Model of an ion on its first red and second blue sidebands with a Kerr term: lowest level of a sector

A doublet (σz = ±1, σ₊ = σ₋† = |↑⟩⟨↓|) couples to an untruncated oscillator a. In units of a's quantum,
H = a†a + 0.25σz + 0.5a†²a² + 0.6(aσ₊ + a†σ₋) + 0.25(a†²σ₊ + a²σ₋).
Enclose the lowest energy E among the states that H connects to |0,↓⟩ (no quanta).

Bounds are rounded outwards (lower ones down, upper ones up). Gaps, misses and percentage errors come from the printed numbers.

aσ₊ annihilates |0,↓⟩, and a†²σ₊ and a†σ₋ alternately generate |0,↓⟩, |2,↑⟩, |3,↓⟩, |5,↑⟩, |6,↓⟩, …. In this chain d(n) = ⟨n|H|n⟩ and β(n) = ⟨n−1|H|n⟩², counting sites from 0.
|3j,↓⟩: d(2j) = 3j − 0.25 + 0.5(3j)(3j−1) = 4.5j² + 1.5j − 0.25, β(2j) = 0.36(3j).
|3j+2,↑⟩: d(2j+1) = (3j+2) + 0.25 + 0.5(3j+2)(3j+1) = 4.5j² + 7.5j + 3.25, β(2j+1) = 0.0625(3j+2)(3j+1).
Thus d = −0.25, 3.25, 5.75, 15.25, 20.75, 36.25, 44.75, 66.25, … and β = 0, 0.125, 1.08, 1.25, 2.16, 3.5, 3.24, 6.875, ….

For any weight q > 0, a link can lower the energy by at most qψ(n)² + (β/q)ψ(n−1)², by a completed square. So H ≥ diag R, with R(n) = d(n) − q(n) − β(n+1)/q(n+1) and q(0) = 0. The weights q(2j) = 1.25(3j) and q(2j+1) = 1.25(3j+2) give
R(2j) = 4.5j² + 1.5j − 0.25 − 1.25(3j) − 0.05(3j+1) = 4.5j² − 2.4j − 0.3,
R(2j+1) = 4.5j² + 7.5j + 3.25 − 1.25(3j+2) − 0.288 = 4.5j² + 3.75j + 0.462.
So R = −0.3, 0.462, 1.8, 8.712, 12.9, … and E ≥ R(0) = −0.3.

Now keep sites 0 to 3 exact. For the tail, q(2j) = 1.6(3j) and q(2j+1) = 2.5(3j+2) give
R(2j) = 4.5j² + 1.5j − 0.25 − 1.6(3j) − 0.025(3j+1) = 4.5j² − 3.375j − 0.275,
R(2j+1) = 4.5j² + 7.5j + 3.25 − 2.5(3j+2) − 0.225 = 4.5j² − 1.975.
Beyond site 3, R(n) ≥ R(4) = 10.975 ≥ x = −0.2874, so there the pivots of H − x, eliminated inwards by p(n) = d(n) − x − β(n+1)/p(n+1), are at least q(n). From q(4) = 9.6, rounding down:
p(3): 15.5374 − 2.16/9.6 → 15.3124
p(2): 6.0374 − 1.25/15.3124 → 5.9557
p(1): 3.5374 − 1.08/5.9557 → 3.356
p(0): 0.0374 − 0.125/3.356 → 0.0001
All are positive, so E ≥ −0.2874. The state ψ = (100, −11, 2) has Σψ² = 10125 and Σdψ² = −2500 + 393.25 + 23 = −2083.75, and the links subtract 2(1100√0.125 + 22√1.08) ≥ 823.5, so ⟨H⟩ ≤ (−2083.75 − 823.5)/10125 ≤ −0.2871.

The coupling lowers the level by S = d(0) − E ≈ 0.0372. Each row is a separate certificate, whose pivots keep more digits than the worked ones.
last site kept | lower (pivots) | upper (chain cut there) | gap/S | time
1 | −0.2878 | −0.2853 | 0.067 | 3 ms
2 | −0.287254 | −0.287220 | 9.1e-4 | 5 ms
3 | −0.28724777 | −0.28724736 | 1.1e-5 | 3 ms
4 | −0.2872475482 | −0.2872475466 | 4.3e-8 | 3 ms

The bound −0.3 misses by 34% of S, of which 71% is ⟨R⟩ − R(0) and 29% the dropped squares. Uncertified, ⟨a†a⟩ ≈ 0.0230 and ⟨σz⟩ ≈ −0.978.

Second-order perturbation theory about site 0 gives −0.25 − 0.125/3.5 ≈ −0.2857143, which is too high by 4.1% of S. Fourth order adds (0.125/3.5²)(0.125/3.5 − 1.08/6) ≈ −0.0014723, and the sum, −0.2871866, is too high by 0.16% of S.

With the couplings scaled by λ, new round weights, and the miss and S taken from each row's upper bound:
λ | bound from the least R | E | its miss/S
0.25 | −0.253125 | [−0.252238, −0.252237] | 40%
0.5 | −0.26250 | [−0.25903, −0.25902] | 39%
1.5 | −0.34375 | [−0.33853, −0.33852] | 5.9%
2 | −0.4500 | [−0.4206, −0.4205] | 17%
3 | −1.000 | [−0.740, −0.739] | 53%